A ladder of bounds on the lowest ¹Σg⁺, ³Σu⁺ and ¹Σu⁺ levels of He₂H₂⁴⁺ (line with spacings R, 2R and R, R = 1.5 bohr)

Two electrons move in the continuum around fixed nuclei: H(1), He(1), He(2) and H(2) lie on a line in that order, with spacings R, 2R and R, where R = 1.5. In atomic units Ĥ = h₁ + h₂ + 1/r₁₂, with h = −∇²/2 − 1/r_H(1) − 2/r_He(1) − 2/r_He(2) − 1/r_H(2). Energies omit the nuclear repulsion, 2·2/1.5 + 4/3 + 2·2/4.5 + 1/6 ≈ 5.056. The point group is D∞h, of whose rotations about the z axis only multiples of 45° are used to sort the states. In each of the sectors ¹Σg⁺ (totally symmetric), ³Σu⁺ (transforming like z) and ¹Σu⁺, the levels are E₀ ≤ E₁ ≤ …, with each multiplet counted once. Enclose E₀.

Bounds are rounded outwards (lower ones and ρ down, upper ones up). Percentage gaps come from the printed numbers.

The simplest bound unites the centres. With the hydrogen-like g_A = −∇²/2 − 6/r_A, h = (1/6)g_H(1) + (1/3)g_He(1) + (1/3)g_He(2) + (1/6)g_H(2), so dropping the repulsion and filling each g's shells gives at least −36 for singlets (1s²) and −22.5 for triplets (1s 2s). The states of h below −0.94 are counted by the eigenvalues above 1 of its Birman–Schwinger kernel. Expanding that in 2024 Sturmians, with a bound on the rest, shows that eigenvalue number 24 is at most 0.978, so there are only 23: 5×σg + 4×σu + 3×πu + 2×πg + δg + δu. Gaussian orbitals |i⟩ approximate those, and 2×σg + 3×σu + 2×πu + πg more allow for correlation. Bounds on their residuals prove h ≥ Σ eᵢ|i⟩⟨i| − 0.94(1 − P), where P projects on all 34. These are the main ones used below, with their radius about the centre of charge, their mean inverse distance from each kind of centre (which shows where they sit) and their e:

orbital | √⟨r²⟩ | ⟨1/r_H(1)⟩ | ⟨1/r_He(1)⟩ | e
1σg | 1.75 | 0.46 | 1.15 | −3.591
1σu | 1.80 | 0.47 | 1.18 | −3.535
2σg | 2.52 | 0.61 | 0.53 | −2.178
2σu | 3.06 | 0.72 | 0.52 | −2.014
3σg | 2.6 | 0.40 | 0.60 | −1.758

¹Σg⁺ has 7·8/2 (σg⊗σg) + 7·8/2 (σu⊗σu) + 5·6/2 (πu⊗πu) + 3·4/2 (πg⊗πg) + 1·2/2 (δg⊗δg) + 1·2/2 (δu⊗δu) = 79 configurations. ³Σu⁺ has 7·7 (σg⊗σu) + 5·3 (πu⊗πg) + 1·1 (δg⊗δu) = 65 configurations. ¹Σu⁺ has 7·7 (σg⊗σu) + 5·3 (πu⊗πg) + 1·1 (δg⊗δu) = 65 configurations. Without repulsion a configuration has its bare energy, the sum of its e. A state with an electron outside P is only known to lie above −3.591 − 0.94 = −4.531, a ceiling on every bound from these orbitals. Bazley's projection restores part of the repulsion: by Cauchy–Schwarz, 1/r₁₂ is at least the operator that is (Q r₁₂ Q)⁻¹ on a set Q of configurations and 0 elsewhere, so that replacement lowers every level.

Alone in Q, a configuration is lifted by 1/⟨r₁₂⟩, which is less than its true ⟨1/r₁₂⟩, while the others stay at their bare energies. The lowest few are:

sector | configuration | bare | ⟨r₁₂⟩ | bare + 1/⟨r₁₂⟩ | ⟨1/r₁₂⟩
¹Σg⁺ | (1σg)² | −3.591 − 3.591 = −7.182 | 2.145 | −6.72 | 0.779
¹Σg⁺ | (1σu)² | −3.535 − 3.535 = −7.070 | 2.195 | −6.61 | 0.799
¹Σg⁺ | 1σg 2σg | −3.591 − 2.178 = −5.769 | 2.648 | −5.39 | 0.567
¹Σg⁺ | 1σu 2σu | −3.535 − 2.014 = −5.549 | 3.095 | −5.23 | 0.533
³Σu⁺ | 1σg 1σu | −3.591 − 3.535 = −7.126 | 3.251 | −6.82 | 0.326
³Σu⁺ | 1σu 2σg | −3.535 − 2.178 = −5.713 | 2.855 | −5.36 | 0.466
³Σu⁺ | 1σg 2σu | −3.591 − 2.014 = −5.605 | 3.197 | −5.29 | 0.417
³Σu⁺ | 1σu 3σg | −3.535 − 1.758 = −5.293 | 2.927 | −4.95 | 0.418
¹Σu⁺ | 1σg 1σu | −3.591 − 3.535 = −7.126 | 1.091 | −6.21 | 1.25
¹Σu⁺ | 1σu 2σg | −3.535 − 2.178 = −5.713 | 2.629 | −5.33 | 0.551
¹Σu⁺ | 1σg 2σu | −3.591 − 2.014 = −5.605 | 3.099 | −5.28 | 0.517
¹Σu⁺ | 1σu 3σg | −3.535 − 1.758 = −5.293 | 2.867 | −4.94 | 0.539

With Q made of all configurations of the lowest orbitals (57 s in all), each sector's first two levels are bounded as follows:

orbitals | size of Q in ¹Σg⁺ | E₀ ≥ | E₁ ≥ | size of Q in ³Σu⁺ | E₀ ≥ | E₁ ≥ | size of Q in ¹Σu⁺ | E₀ ≥ | E₁ ≥
1 | 1 | −7.070 | −6.716 | 0 | −7.126 | −5.713 | 0 | −7.126 | −5.713
2 | 2 | −6.823 | −6.205 | 1 | −6.819 | −5.713 | 1 | −6.210 | −5.713
3 | 4 | −6.815 | −6.200 | 2 | −6.812 | −5.605 | 2 | −6.209 | −5.605
4 | 6 | −6.814 | −6.190 | 4 | −6.810 | −5.398 | 4 | −6.197 | −5.405
7 | 10 | −6.814 | −6.165 | 6 | −6.810 | −5.395 | 6 | −6.173 | −5.401
11 | 18 | −6.813 | −6.154 | 13 | −6.808 | −5.389 | 13 | −6.161 | −5.396
23 | 36 | −6.812 | −6.147 | 27 | −6.808 | −5.388 | 27 | −6.154 | −5.395
28 | 58 | −6.811 | −6.126 | 44 | −6.807 | −5.386 | 44 | −6.133 | −5.393
34 | 79 | −6.810 | −6.090 | 65 | −6.806 | −5.384 | 65 | −6.097 | −5.392

For a normalized ψ of K symmetrized correlated Gaussians, λ = ⟨Ĥ⟩ is an upper bound and r = (Ĥ − λ)ψ is the residual. If λ < ρ ≤ E₁, then (Ĥ − E₀)(Ĥ − ρ) ≥ 0, which gives Temple's E₀ ≥ λ − ‖r‖²/(ρ − λ). Even with half its kinetic energy, h is certified to stay above −6.8. So with T the electrons' kinetic energy and any s > 0, Ĥ + c ≥ (T + s)/2 for c = 13.6 + s/2. Dividing the product by Ĥ + c discounts the residual's short wavelengths, and gives the weighted bound E₀ ≥ λ − μ(ρ + c)/(ρ − λ) for a certified μ ≥ 2⟨r|(T + s)⁻¹|r⟩. Both norms are rounded up far enough to cover the rounding of λ.

¹Σg⁺ has ρ = −6.09, s = 2 and c = 14.6:

K | λ | ‖r‖² | μ | Temple's bound | weighted bound | seconds
4 | −6.768 | 5.73 | 0.0789 | −15.22 | −7.759 | 0.2
8 | −6.798 | 2.79 | 0.0167 | −10.74 | −6.999 | 0.5
16 | −6.8054 | 1.88 | 0.00416 | −9.44 | −6.8549 | 1.0
32 | −6.80698 | 0.871 | 0.000655 | −8.03 | −6.81476 | 2.4
64 | −6.807206 | 0.325 | 6.52×10⁻⁵ | −7.261 | −6.807980 | 6.6
128 | −6.8072280 | 0.116 | 5.03×10⁻⁶ | −6.969 | −6.8072877 | 22
256 | −6.80722957 | 0.0692 | 5.96×10⁻⁷ | −6.9038 | −6.80723665 | 85

In the last row ρ − λ = 0.71722957, so the weighted bound subtracts 5.96×10⁻⁷·8.51/0.71722957 ≤ 0.00000708.

³Σu⁺ has ρ = −5.384, s = 5 and c = 16.1:

K | λ | ‖r‖² | μ | Temple's bound | weighted bound | seconds
4 | −6.766 | 5.70 | 0.0626 | −10.90 | −7.252 | 0.2
8 | −6.7964 | 2.74 | 0.0131 | −8.74 | −6.8958 | 0.5
16 | −6.8023 | 1.66 | 0.00231 | −7.98 | −6.8198 | 1.1
32 | −6.80332 | 0.739 | 0.000300 | −7.324 | −6.80559 | 2.5
64 | −6.803449 | 0.270 | 2.87×10⁻⁵ | −6.994 | −6.803666 | 7.4
128 | −6.8034607 | 0.119 | 2.47×10⁻⁶ | −6.8873 | −6.8034794 | 19
256 | −6.80346156 | 0.0707 | 5.01×10⁻⁷ | −6.8533 | −6.80346535 | 69

In the last row ρ − λ = 1.41946156, so the weighted bound subtracts 5.01×10⁻⁷·10.716/1.41946156 ≤ 0.00000379.

¹Σu⁺ has ρ = −5.392, s = 5 and c = 16.1:

K | λ | ‖r‖² | μ | Temple's bound | weighted bound | seconds
4 | −5.974 | 4.81 | 0.0751 | −14.24 | −7.356 | 0.1
8 | −6.003 | 3.46 | 0.0282 | −11.67 | −6.498 | 0.3
16 | −6.018 | 2.35 | 0.00823 | −9.78 | −6.159 | 0.6
32 | −6.0217 | 0.891 | 0.00146 | −7.44 | −6.0466 | 1.5
64 | −6.02238 | 0.375 | 0.000170 | −6.618 | −6.02527 | 4.5
128 | −6.022448 | 0.172 | 1.55×10⁻⁵ | −6.296 | −6.022712 | 16
256 | −6.0224539 | 0.0646 | 1.76×10⁻⁶ | −6.125 | −6.0224838 | 65

In the last row ρ − λ = 0.6304539, so the weighted bound subtracts 1.76×10⁻⁶·10.708/0.6304539 ≤ 0.0000299.

Here are the lower bounds together. In brackets is each one's gap to the best upper bound, relative to the ionization energy (the ion's ground energy, from a separate trial function, less this level's upper bound: −3.591 + 6.807 = 3.216 for ¹Σg⁺, −3.591 + 6.803 = 3.212 for ³Σu⁺, −3.591 + 6.022 = 2.431 for ¹Σu⁺).

method | ¹Σg⁺ | ³Σu⁺ | ¹Σu⁺
united centres | −36 (908%) | −22.5 (489%) | −36 (1233%)
bare | −7.182 (12%) | −7.126 (10%) | −7.126 (45%)
Bazley, one configuration | −7.070 (8.2%) | −6.819 (0.48%) | −6.210 (7.7%)
Bazley, 34 orbitals | −6.810 (0.086%) | −6.806 (0.079%) | −6.097 (3.1%)
Temple | −6.9038 (3.0%) | −6.8533 (1.6%) | −6.125 (4.2%)
weighted | −6.80723665 (0.00022%) | −6.80346535 (0.00012%) | −6.0224838 (0.0012%)
E₀ ∈ | [−6.80723665, −6.80722957] | [−6.80346535, −6.80346156] | [−6.0224838, −6.0224539]

³Σu⁺ − ¹Σg⁺ is in [0.00376422, 0.00377509], and the first row whose bound on ³Σu⁺ proves that order is "Bazley, 34 orbitals". ¹Σu⁺ − ¹Σg⁺ is in [0.78474577, 0.78478275], and the first row whose bound on ¹Σu⁺ proves that order is "Bazley, one configuration". Adding at least 5.055 for the centres puts ¹Σg⁺ above −1.753, at least 2.247 above separated ground-state He⁺ + He⁺ + H⁺ + H⁺ (−2 − 2 = −4). Adding at least 5.055 for the centres puts ³Σu⁺ above −1.749, at least 2.251 above separated ground-state He⁺ + He⁺ + H⁺ + H⁺. The lowest triplet is ³Σu⁺, as the same methods give ³Σg⁺ ≥ −5.424, ³Πu ≥ −5.059, ³Πg ≥ −5.016 and at least −4.531 in every other sector. The last trial functions have these means, which are not bounds (Σ runs over the electrons, and equivalent centres are averaged):

state | kinetic energy | r₁₂ | 1/r₁₂ | Σ1/r_H(1) | Σ1/r_He(1)
¹Σg⁺ | 3.971 | 3.30 | 0.322 | 0.937 | 2.307
³Σu⁺ | 4.003 | 3.32 | 0.318 | 0.939 | 2.311
¹Σu⁺ | 3.033 | 1.39 | 0.962 | 0.942 | 2.033